Ground-state bootstrap of coupled anharmonic modes

On the whole of ℝ², with ħ = 1, H = 0.5p_x² + p_y² + V and
  V = 2x² + 0.5x⁴ + 0.5y² + 0.5y⁴ − 0.5x²y² − 2xy.
Bound the ground energy E₀ on both sides.

Bounds, including derived ones, are rounded outwards (lower ones down, upper ones up). Widths and growth factors come from the printed numbers, and keep two significant digits.

The ground state is invariant under (x, y) → (−x, −y). The partial derivatives of V are
  V_x = 2x³ − xy² + 4x − 2y
  V_y = −x²y + 2y³ − 2x + y
Stationarity, ⟨[H, O]⟩ = 0, gives
  O = xp_x: ⟨p_x²⟩ = 2⟨x⁴⟩ − ⟨x²y²⟩ + 4⟨x²⟩ − 2⟨xy⟩
  O = yp_y: ⟨p_y²⟩ = −0.5⟨x²y²⟩ + ⟨y⁴⟩ − ⟨xy⟩ + 0.5⟨y²⟩
  O = 2xp_y − yp_x: −4⟨x³y⟩ + 5⟨xy³⟩ − 4⟨x²⟩ − 2⟨xy⟩ + 2⟨y²⟩ = 0
So E₀ = ⟨ε⟩, with ε = 1.5x⁴ − 1.5x²y² + 1.5y⁴ + 4x² − 4xy + y².

Every state has ⟨O†O⟩ ≥ 0, and the ground state also has ⟨O†[H, O]⟩ ≥ 0, as O cannot lower its energy. For O = ∂_x + W, with a polynomial W, these are ⟨P⟩ ≥ 0 and ⟨N⟩ ≥ 0, where
  P = xV_x + W² − W_x, N = ½V_xx − 2WV_x + 0.5W_x² + W_y², and likewise in the other variables, with their own ⟨p²⟩ from above as the first term of P.

From below:
  O = ∂_x + 1.8x − 0.5y: P₁ = 2x⁴ − x²y² + 7.24x² − 3.8xy + 0.25y² − 1.8
  O = ∂_y − 0.5x + 0.9y: P₂ = −0.5x²y² + y⁴ + 0.25x² − 1.9xy + 1.31y² − 0.9
  ε − 0.5P₁ − P₂ = 0.5x⁴ − 0.5x²y² + 0.5y⁴ + 0.13x² − 0.2xy − 0.435y² + 1.8
This equals 1.61 + vᵀGv, where the positive pivots of G's Gaussian elimination show that it is a sum of squares:
  v = (y², xy, x², 1), G = [0.5, 0, −0.35, −0.2175; 0, 0.2, 0, −0.1; −0.35, 0, 0.5, 0.065; −0.2175, −0.1, 0.065, 0.19], pivots ≈ 0.50, 0.20, 0.26, 0.016
Hence E₀ ≥ 1.61.

From above:
  O = ∂_x + 2.5x: N₃ = −10x⁴ + 5x²y² − 17x² + 10xy − 0.5y² + 5.125
  O = ∂_y + 1.9y: N₄ = 3.8x²y² − 7.6y⁴ − 0.5x² + 7.6xy − 0.8y² + 4.11
  −ε − 0.22N₃ − 0.25N₄ = 0.7x⁴ − 0.55x²y² + 0.4y⁴ − 0.135x² − 0.1xy − 0.69y² − 2.155
This equals −2.75 + Σ vᵀGv:
  v = (y², x², 1), G = [0.4, −0.275, −0.365; −0.275, 0.7, −0.1025; −0.365, −0.1025, 0.595], pivots ≈ 0.40, 0.51, 0.017
  v = (y, x), G = [0.04, −0.05; −0.05, 0.07], pivots ≈ 0.040, 0.0075
Hence E₀ ≤ 2.75.

Give weight 1 to x and y and weight 2 to each momentum. Both conditions, for all O up to a total weight, and stationarity, for products of two such O, form a semidefinite program in the moments. Its least and greatest ⟨H⟩ bound E₀, and its duals are checked exactly. The width between the bounds is relative to the zero-point energy, E₀ − min V ≈ 2.00.

constraints | free moments | lower | upper | width | seconds
⟨V⟩ with position moments only | 8 | −0.0001 | none | — | 0.02
weight 2, without ⟨O†[H, O]⟩ ≥ 0 | 7 | 1.68 | none | — | 0.02
weight 2 (8 operators) | 7 | 1.68 | 2.56 | 0.44 | 0.04
weight 3 (16 operators) | 15 | 1.9929 | 2.024 | 0.016 | 0.07
weight 4 (30 operators) | 24 | 1.995431 | 1.99575 | 1.6×10⁻⁴ | 0.2
weight 5 (50 operators) | 39 | 1.99544359 | 1.99544403 | 2.2×10⁻⁷ | 0.5

Trial states give E₀ ≤ 2.089 (Hartree product) and E₀ ≤ 1.99544362 (44 oscillator states a variable). The bootstrap's upper bound passes the first at weight 3.

With constraints left out at weight 4, each bound's distance from the opposite end of the best interval, [1.99544359, 1.99544362], grows by the factor in brackets:

restriction | lower | upper
momenta appear in no product | 1.9887 (×530) | 2.39 (×1300)
no product of two momenta | 1.99532 (×9.8) | 1.99592 (×1.6)
⟨O†O⟩ only without momenta | 1.84 (×12000) | 2.036 (×130)
⟨O†[H, O]⟩ ≥ 0 only to weight 3, stationarity kept | 1.9929 (×200) | 2.024 (×93)
⟨O†O⟩ only to weight 3 | 1.9939 (×120) | 2.0030 (×25)

The same constraints bound other means. The further columns are uncertified.

mean of | certified at weight 4 | a loose optimum at weight 2, without ⟨O†[H, O]⟩ ≥ 0 | Hartree product state
x² | [0.25712, 0.25725] | 0.3276 | 0.23
y² | [0.45322, 0.45404] | 0.66 | 0.41
xy | [0.10094, 0.10121] | 0.19 | 0 within 10⁻⁴
x⁴ | [0.18988, 0.19009] | 0.1073 | 0.15
p_x² | [1.06946, 1.06961] | 0.92 | 1.11

The loose optimum has ⟨x⁴⟩/⟨x²⟩² = 1.00, as if |x| took a single value, while the true ratio is in [2.869, 2.876]. The covariance of x and y is in [0.10094, 0.10121], so they are correlated. The variance of y is at least 0.453, so the dipole sum rule makes its polarizability at least 2 × 0.453² ≥ 0.410.